Density-matrix bounds for MgBr₂ as Br1–Mg–Br2 bends, (8e, 6o)

The model geometry is linear, with these bond lengths in Å: each Mg–Br 2.34. From there the angle Br1–Mg–Br2 is set to θ = 90°, 105°, 120°, 135°, 150°, 165° and 180°. At each point H is the Coulomb Hamiltonian of 8 electrons in the 6 natural orbitals of a ¹A₁ CASSCF/cc-pVDZ solution, with 37 inner orbitals (15 a₁, 4 a₂, 5 b₁, 13 b₂) kept full. This finite model is defined by its integrals in double precision, and its lower bounds say nothing about the continuum.

Orbitals at 165° (C2v labels; main atomic weights; outer means beyond the valence shells):
1 (a₂): nonbonding π; Br 4p 99%
2 (b₁): π(Mg–Br); Br 4p 97%
3 (b₂): nonbonding; Br 4p 90%
4 (a₁): σ(Mg–Br); Br 4p 79%, Mg 3s 12%
5 (a₁): partly outer
6 (b₁): partly outer Br d

E(θ) is H's lowest singlet eigenvalue, in millihartree (mEh) from −5344.554 hartree. The correlation energy will mean its depth below the restricted Hartree–Fock solution of H that is reached from Φ, the closed-shell determinant of these orbitals with most weight in that state. How do the lower bounds hold up along this path, and do MP2 or coupled cluster fall below them?

Energy bounds are rounded outwards (lower ones down, upper ones up), and MP2, CCSD and CCSD(T) energies towards E. The bounds' gaps, and the percentages that follow, come from the printed numbers.

⟨H⟩ is linear in the one- and two-electron density matrices (the moments), so its minimum under conditions that every state obeys is a lower bound, here certified in interval arithmetic. The minimizing moments are called the optimum. With annihilators a, occupations n = a†a and their total N, ⟨B†B⟩ ≥ 0 for any linear combination B of monomials aa (D), a†a† (Q) or a†a (G). For aaa (T1) or a†aa (T2), the three-electron terms cancel in ⟨B†B + BB†⟩ ≥ 0. The moments are spin-invariant, and obey the sum rules ⟨X(N − 8)⟩ = ⟨XS_z⟩ = 0 for X = 1 or a†a.

Full CI gives the trial state Ψ (¹A₁), which is numerically exact, so the gaps below are the lower bounds' own slack.
θ | natural occupations | weight of Φ | correlation energy | E ≤
90° | 2.00 2.00 1.99 1.99 0.01 0.01 | 0.99 | 13.8 | 48.592
105° | 2.00 2.00 2.00 1.99 0.01 0.01 | 0.99 | 13.1 | 23.507
120° | 2.00 2.00 2.00 1.99 0.01 0.01 | 0.99 | 12.5 | 8.390
135° | 2.00 2.00 2.00 2.00 0.01 0.01 | 0.99 | 12.2 | −1.512
150° | 2.00 2.00 2.00 2.00 0.01 0.01 | 0.99 | 11.9 | −7.998
165° | 2.00 2.00 2.00 2.00 0.01 0.01 | 0.99 | 11.8 | −11.803
180° | 2.00 2.00 2.00 2.00 0.01 0.01 | 0.99 | 11.8 | −13.077

Lower bounds, with each gap as a share of the correlation energy:
θ | DQ | DQG | DQG+T1 | DQG+T1+T2
90° | 26.4 (161%) | 47.651 (6.8%) | 48.184 (3.0%) | 48.585 (0.051%)
105° | 2.7 (159%) | 22.625 (6.7%) | 23.138 (2.8%) | 23.500 (0.053%)
120° | −11.50 (159%) | 7.566 (6.6%) | 8.053 (2.7%) | 8.383 (0.056%)
135° | −20.83 (158%) | −2.286 (6.3%) | −1.824 (2.6%) | −1.518 (0.049%)
150° | −26.97 (159%) | −8.737 (6.2%) | −8.292 (2.5%) | −8.004 (0.050%)
165° | −30.61 (159%) | −12.522 (6.1%) | −12.087 (2.4%) | −11.809 (0.051%)
180° | −31.84 (159%) | −13.788 (6.0%) | −13.357 (2.4%) | −13.083 (0.051%)
mean seconds | 0.02 | 0.04 | 0.06 | 0.2

Next is the DQG optimum, uncertified. An eigenvalue is the least value of a condition's mean square over B with coefficients of norm 1 (– if above −10⁻⁵).
θ | DQG gap | largest difference from Ψ's occupations | T1 eigenvalue | T2 eigenvalue | gap closed by T1
90° | 0.941 | 0.0012 | −0.00093 | −0.0015 | 57%
105° | 0.882 | 0.0011 | −0.00085 | −0.0014 | 58%
120° | 0.824 | 0.0011 | −0.00080 | −0.0013 | 59%
135° | 0.774 | 0.0011 | −0.00079 | −0.0013 | 60%
150° | 0.739 | 0.0010 | −0.00079 | −0.0013 | 60%
165° | 0.719 | 0.0010 | −0.00078 | −0.0013 | 61%
180° | 0.711 | 0.0010 | −0.00078 | −0.0013 | 61%

At 90°, where the DQG gap is largest in mEh, Ψ has the leading weights |222200⟩ 0.991, |212111⟩ 0.0022, |121211⟩ 0.0022 (digits are occupations of that point's natural orbitals, in order). The DQG optimum violates T2, for example on orbitals 2 [π(Mg–Br)], 4 [σ(Mg–Br)] and 5, 6 [partly outer]. Take B₁ = a†₄↓a₆↑a₄↑ and B₂ = a†₂↓a₅↑a₄↑ (braces are anticommutators).
rounded mean of | Ψ | DQG
{B₁†, B₁} = n₄↑(1−n₄↓)n₆↑ + (1−n₄↑)n₄↓(1−n₆↑) = n₄↓ − n₄↑n₄↓ + n₄↑n₆↑ − n₄↓n₆↑ | 0.0009 | 0.0009
{B₂†, B₂} = (1−n₂↓)n₄↑n₅↑ + n₂↓(1−n₄↑)(1−n₅↑) | 0.0007 | 0.0000
{B₁†, B₂} = −[n₄↑ + (1−n₄↑)]a†₂↓a†₆↑a₅↑a₄↓ = −a†₂↓a†₆↑a₅↑a₄↓ | 0.0008 | 0.0012
For B = B₁ − B₂, the last column gives ⟨B†B + BB†⟩ = 0.0009 + 0.0000 − 2×0.0012 = −0.0015, against 0.0000 in Ψ. Alone, this 2×2 block gives E ≥ 47.988, closing 36% of the gap.

That optimum also violates T1, for example on orbitals 3 [nonbonding], 4 [σ(Mg–Br)] and 5, 6 [partly outer]. Take B₁ = a₄↑a₃↓a₃↑, B₂ = a₆↓a₆↑a₄↑ and B₃ = a₅↓a₅↑a₄↑.
rounded mean of | Ψ | DQG
{B₁†, B₁} = n₃↑n₃↓n₄↑ + (1−n₃↑)(1−n₃↓)(1−n₄↑) = 1 − n₃↑ − n₃↓ − n₄↑ + n₃↑n₃↓ + n₃↑n₄↑ + n₃↓n₄↑ | 0.9933 | 0.9941
{B₂†, B₂} = n₄↑n₆↑n₆↓ + (1−n₄↑)(1−n₆↑)(1−n₆↓) | 0.0030 | 0.0031
{B₃†, B₃} = n₄↑n₅↑n₅↓ + (1−n₄↑)(1−n₅↑)(1−n₅↓) | 0.0021 | 0.0016
{B₁†, B₂} = [n₄↑ + (1−n₄↑)]a†₃↑a†₃↓a₆↓a₆↑ = a†₃↑a†₃↓a₆↓a₆↑ | −0.0187 | −0.0199
{B₁†, B₃} = [n₄↑ + (1−n₄↑)]a†₃↑a†₃↓a₅↓a₅↑ = a†₃↑a†₃↓a₅↓a₅↑ | −0.0336 | −0.0408
{B₂†, B₃} = [n₄↑ + (1−n₄↑)]a†₆↑a†₆↓a₅↓a₅↑ = a†₆↑a†₆↓a₅↓a₅↑ | 0.0021 | 0.0023
For B = B₁ − 9B₂ + 20B₃, the last column gives ⟨B†B + BB†⟩ = 0.9941 + 81×0.0031 + 400×0.0016 + 18×0.0199 − 40×0.0408 − 360×0.0023 = −0.2166, against 0.3129 in Ψ. Alone, this 3×3 block gives E ≥ 47.681, closing 3.2% of the gap.

At 165°, Ψ has the leading weights |222200⟩ 0.993, |212111⟩ 0.0018, |121211⟩ 0.0016. The DQG optimum violates T2, for example on orbitals 2 [π(Mg–Br)], 4 [σ(Mg–Br)], 5 [partly outer] and 6 [partly outer Br d]. Take B₁ = a†₄↓a₆↓a₄↑ and B₂ = a†₂↑a₅↑a₄↑.
rounded mean of | Ψ | DQG
{B₁†, B₁} = n₄↑(1−n₄↓)n₆↓ + (1−n₄↑)n₄↓(1−n₆↓) = n₄↓ − n₄↑n₄↓ + n₄↑n₆↓ − n₄↓n₆↓ | 0.0011 | 0.0007
{B₂†, B₂} = (1−n₂↑)n₄↑n₅↑ + n₂↑(1−n₄↑)(1−n₅↑) | 0.0006 | 0.0001
{B₁†, B₂} = −[n₄↑ + (1−n₄↑)]a†₂↑a†₆↓a₅↑a₄↓ = −a†₂↑a†₆↓a₅↑a₄↓ | −0.0008 | −0.0009
In the last column the cross term's size exceeds the Cauchy–Schwarz limit √(0.0007×0.0001) = 0.0003. For B = B₁ + B₂, ⟨B†B + BB†⟩ = 0.0007 + 0.0001 − 2×0.0009 = −0.0010, against 0.0001 in Ψ. Alone, this 2×2 block gives E ≥ −12.433, closing 12% of the gap.

That optimum also violates T1, for example on orbitals 4 [σ(Mg–Br)], 5 [partly outer] and 6 [partly outer Br d]. Take B₁ = a₆↓a₆↑a₄↑ and B₂ = a₅↓a₅↑a₄↑.
rounded mean of | Ψ | DQG
{B₁†, B₁} = n₄↑n₆↑n₆↓ + (1−n₄↑)(1−n₆↑)(1−n₆↓) = 1 − n₄↑ − n₆↑ − n₆↓ + n₄↑n₆↑ + n₄↑n₆↓ + n₆↑n₆↓ | 0.00227 | 0.00228
{B₂†, B₂} = n₄↑n₅↑n₅↓ + (1−n₄↑)(1−n₅↑)(1−n₅↓) | 0.00159 | 0.00109
{B₁†, B₂} = [n₄↑ + (1−n₄↑)]a†₆↑a†₆↓a₅↓a₅↑ = a†₆↑a†₆↓a₅↓a₅↑ | 0.00173 | 0.00187
In the last column the cross term's size exceeds the Cauchy–Schwarz limit √(0.00228×0.00109) = 0.00158. For B = B₁ − B₂, ⟨B†B + BB†⟩ = 0.00228 + 0.00109 − 2×0.00187 = −0.00037, against 0.00040 in Ψ. Alone, this 2×2 block gains next to nothing.

MP2, CCSD (iterated from the CISD amplitudes) and CCSD(T) are floating-point values for the same H, on the restricted Hartree–Fock solution that Φ relaxes to.
θ | HOMO–LUMO gap (hartree) | MP2 | CCSD | CCSD(T)
90° | 0.79 | 50.43 | 48.738 | 48.610
105° | 0.80 | 25.08 | 23.625 | 23.520
120° | 0.81 | 9.76 | 8.485 | 8.399
135° | 0.82 | −0.28 | −1.433 | −1.504
150° | 0.83 | −6.86 | −7.929 | −7.992
165° | 0.83 | −10.71 | −11.740 | −11.798
180° | 0.84 | −12.00 | −13.015 | −13.071
All the values shown lie above the upper bounds, and so above E.

One point's lower bound and another's upper bound enclose E(90°) − E(180°), which the trial energies put at 61.669.
conditions | at least | at most | width over that
DQG | 47.651 − (−13.077) = 60.728 | 48.592 − (−13.788) = 62.38 | 2.7%
DQG+T1 | 48.184 − (−13.077) = 61.261 | 48.592 − (−13.357) = 61.949 | 1.1%
DQG+T1+T2 | 48.585 − (−13.077) = 61.662 | 48.592 − (−13.083) = 61.675 | 0.021%
DQG proves that 180° is the lowest of these points in this orbital space, whereas DQ cannot rule out 135°, 150° or 165°.